The one-dimensional soft-Coulomb model of H₂

Two electrons on a continuous line repel by w(r) = 1/√(r² + 0.5625), in atomic units. Fixed nuclei of charges 1 and 1 at x = −1.25 and 1.25 attract each with v(x) = −1/√((x + 1.25)² + 0.5625) − 1/√((x − 1.25)² + 0.5625). E is the lowest singlet, and E′ the lowest triplet. Nuclear repulsion is not included.

Bounds, including those on v, orbital energies and Onsager's cost, are rounded outwards (lower ones down, upper ones up). Gaps come from the printed numbers.

Cutting the line at ±9 with Neumann conditions can only lower E, and v ≥ −0.226 outside. With one or two electrons out there, their repulsion dropped and the rest bounded as below, the energy is at least −1.395 − 0.226 = −1.621 or −2 × 0.226 = −0.452. So a lower bound for |x| < 9 holds on the whole line, up to −1.621.

At the nuclei, v(1.25) = −1/√6.8125 − 4/3 = −1.716. Inside the cuts, orbitals 1 to 7 have energies of at least −1.395, −1.050, −0.557, −0.370, −0.264, −0.189, −0.062. Dropping w gives E ≥ −2 × 1.395 = −2.790.

Onsager: w is positive definite, so the two electrons with countercharges 0.8 and 0.8 at −1.25 and 1.25 have energy ≥ 0, self-terms included. In place of their repulsion, v becomes −0.2/√((x + 1.25)² + 0.5625) − 0.2/√((x − 1.25)² + 0.5625), at a cost of ½(2 + 0.8² + 0.8²)w(0) + 0.64w(2.5) ≤ 2.432. The new levels inside the cuts give E ≥ −2 × 0.233 − 2.432 = −2.898, worse than dropping w.

A preliminary trial state gives E ≤ −2.14. Bazley's inequality w ≥ P[P(w + c)⁻¹P]⁻¹P − c holds for any projection P and shift c > 0. If P keeps the orbital products with energy under the cutoff −2.14 + c, all others stay at or above −2.14, and a finite matrix gives the bound. For the orbitals (1,1) alone, ⟨w⟩ ≈ 0.771 would become 1/1.259 − 0.15 ≈ 0.644 at c = 0.15. The cutoff −1.99 keeps (1,1), (1,2) and (2,2), where 1/(w + 0.15) ≈ [[1.259, 0, −0.369], [0, 1.118, 0], [−0.369, 0, 1.602]]. From unrounded entries and orbital energies, H becomes [[−2.0874, 0, 0.1961], [0, −1.7004, 0], [0.1961, 0, −1.5803]], which gives −2.155. The best trial state's main configurations in the first eight orbitals have these uncertified weights.
orbitals | energy | in that matrix's lowest state | in the best trial state (hard-wall orbitals)
(1,1) | −2 × 1.395 = −2.790 | 0.8955 | 0.8339
(2,2) | −2 × 1.050 = −2.100 | 0.1045 | 0.1101
(1,3) | −1.395 − 0.557 = −1.952 | left out | 0.0522
(1,5) | −1.395 − 0.264 = −1.659 | left out | 0.0018
(3,3) | −2 × 0.557 = −1.114 | left out | 0.0005
(1,7) | −1.395 − 0.062 = −1.457 | left out | 0.0004
(2,4) | −1.050 − 0.370 = −1.420 | left out | 0.0004
all others | – | under 0.0005 | 0.0007

Rayleigh–Ritz with walls at ±9 gives upper bounds, and gaps are relative to w's effect, 0.645.
c | cutoff | Neumann states | lower | upper | gap | time
0.15 | −1.99 | 3 | −2.155 | −2.091 | 9.9% | 20 ms
0.7 | −1.44 | 9 | −2.1471 | −2.1419 | 0.81% | 20 ms
1.5 | −0.64 | 23 | −2.1457 | −2.1442 | 0.23% | 20 ms
3 | 0.86 | 68 | −2.14529 | −2.14493 | 0.056% | 30 ms
10 | 7.86 | 260 | −2.145176 | −2.145163 | 0.0020% | 70 ms
At the fixed cutoff 0.86, c = 0.15 gives −2.14652, c = 1.5 gives −2.14553, c = 3 gives −2.14529 and c = 3.3 gives only the omitted states' 0.86 − 3.3 = −2.44. Altogether −2.145176 ≤ E ≤ −2.145163.

The same method encloses the other state.
state | bound without w (inside the cuts) | main orbitals and weight | lower | upper | minus E
lowest triplet | −2.445 | (1,2), 97% | −2.038833 | −2.038822 | [0.106330, 0.106354]

Moving the two nuclei gives:
distance | nuclear repulsion | that plus E | E′ − E
1.5 | w(1.5) = 0.5963 | [−1.85498, −1.85497] | [0.31160, 0.31165]
2 | w(2) = 0.4682 | [−1.81063, −1.81062] | [0.19350, 0.19353]
2.5 | w(2.5) = 0.3831305 | [−1.762046, −1.762032] | [0.106330, 0.106354]
3 | w(3) = 0.3234 | [−1.72818, −1.72816] | [0.05214, 0.05216]
4 | w(4) = 0.2457 | [−1.70183, −1.70182] | [0.00968, 0.00970]
The total rises at each step outwards.